Six strictly correlated electrons in a row of three model atoms

On a continuous line, the density ρ is a sum of normalized peaks, with weights 2 for exp(−2|x|), 1 for exp(−|x − 6|) and 3 for exp(−1.5|x − 10|). Pairs at distance d repel with w = 1/(d + 1). V is the least mean repulsion of any plan, a joint distribution of the six positions with density ρ.

Bounds on the repulsion are rounded outwards (lower ones down, upper ones up). Gaps come from the printed numbers.

Let N(x) be the mean number to the left of x. For falling, convex w, Seidl's plan is optimal (Colombo, De Pascale and Di Marino): draw t uniformly from (0, 1), and put the electrons where N(x) = t, t + 1, t + 2, t + 3, t + 4 and t + 5. It keeps the count in every interval as steady as whole numbers allow. Here the electrons' territories meet at x = 0.00, 2.23, 7.96, 9.74 and 10.27.

To bound its energy, cut t into K equal slices. Since w is convex, a pair's mean repulsion in a slice is at least w at its mean distance (Jensen), and at most the chord of w there, drawn across all distances that the positions' ranges allow (w at the least, if they are unbounded). For K = 5, with the chords from unrounded positions:
t | ranges of the positions | mean positions | repulsion ≥ | ≤
0 to 0.2 | −∞ to −0.81, 0.00 to 0.11, 2.23 to 5.08, 7.96 to 8.76, 9.74 to 9.86, 10.27 to 10.42 | −1.307, 0.053, 4.167, 8.410, 9.799, 10.347 | 3.203 | 3.524
0.2 to 0.4 | −0.81 to −0.46, 0.11 to 0.25, 5.08 to 5.77, 8.76 to 9.15, 9.86 to 9.96, 10.42 to 10.62 | −0.613, 0.179, 5.464, 8.972, 9.909, 10.516 | 3.508 | 3.545
0.4 to 0.6 | −0.46 to −0.26, 0.25 to 0.46, 5.77 to 6.21, 9.15 to 9.41, 9.96 to 10.05, 10.62 to 10.89 | −0.351, 0.348, 5.992, 9.288, 10.004, 10.743 | 3.593 | 3.623
0.6 to 0.8 | −0.26 to −0.11, 0.46 to 0.80, 6.21 to 6.85, 9.41 to 9.59, 10.05 to 10.15, 10.89 to 11.35 | −0.181, 0.608, 6.501, 9.504, 10.100, 11.093 | 3.542 | 3.581
0.8 to 1 | −0.11 to 0.00, 0.80 to 2.23, 6.85 to 7.96, 9.59 to 9.74, 10.15 to 10.27, 11.35 to ∞ | −0.054, 1.232, 7.376, 9.668, 10.212, 12.022 | 3.288 | 3.636

Averaging over the slices, with the last upper bound standing for V in gap/V:
K | V ≥ | V ≤ | gap/V | time
1 | 3.35 | 5.90 | 74% | 0.02 s
2 | 3.39 | 4.08 | 20% | 0.02 s
5 | 3.4268 | 3.5818 | 4.5% | 0.2 s
20 | 3.4394 | 3.4576 | 0.53% | 0.2 s
100 | 3.44111 | 3.44293 | 0.053% | 0.8 s
500 | 3.441263 | 3.441494 | 0.0067% | 4 s

The dual certificate is the Kantorovich potential u, whose slope at x is the leftward force from the other electrons when one is at x. With u(−∞) = 0, uncertified and from unrounded positions:
x | ρ | N(x) | the others | u′ | u
−2 | 0.037 | 0.018 | 0.0, 2.9, 8.1, 9.7, 10.3 | 0.16 | 0.77
−1 | 0.27 | 0.136 | 0.1, 4.7, 8.6, 9.8, 10.4 | 0.28 | 0.98
0 | 2.0 | 1.001 | −3.4, 2.3, 8.0, 9.7, 10.3 | 0.07 | 1.31
1 | 0.27 | 1.868 | −0.1, 7.2, 9.6, 10.2, 11.6 | −0.19 | 1.07
2 | 0.046 | 1.991 | 0.0, 7.9, 9.7, 10.3, 13.4 | −0.06 | 0.96
3 | 0.030 | 2.022 | −1.9, 0.0, 8.1, 9.8, 10.3 | −0.03 | 0.90
4 | 0.069 | 2.068 | −1.4, 0.0, 8.3, 9.8, 10.3 | 0.01 | 0.89
5 | 0.19 | 2.185 | −0.8, 0.1, 8.7, 9.8, 10.4 | 0.05 | 0.92
6 | 0.51 | 2.504 | −0.3, 0.3, 9.3, 10.0, 10.7 | 0.08 | 0.99
7 | 0.21 | 2.833 | −0.1, 0.9, 9.6, 10.2, 11.5 | 0.13 | 1.09
8 | 0.18 | 3.007 | −2.5, 0.0, 2.5, 9.7, 10.3 | 0.18 | 1.26
9 | 0.53 | 3.310 | −0.6, 0.2, 5.5, 9.9, 10.5 | 0.36 | 1.52
10 | 2.3 | 4.491 | −0.4, 0.3, 6.0, 9.3, 10.7 | −0.06 | 1.86
11 | 0.51 | 5.662 | −0.2, 0.5, 6.4, 9.5, 10.1 | −0.47 | 1.39
12 | 0.11 | 5.924 | 0.0, 1.3, 7.5, 9.7, 10.2 | −0.27 | 1.03
13 | 0.025 | 5.983 | 0.0, 1.8, 7.9, 9.7, 10.3 | −0.16 | 0.82

Moving the peaks, with their shapes fixed (K = 200):
centres | V ≥ | V ≤
0, 3, 5 | 4.53552 | 4.53647
0, 4.5, 7.5 | 3.85138 | 3.85218
0, 9, 15 | 2.98544 | 2.98620
0, 12, 20 | 2.74366 | 2.74452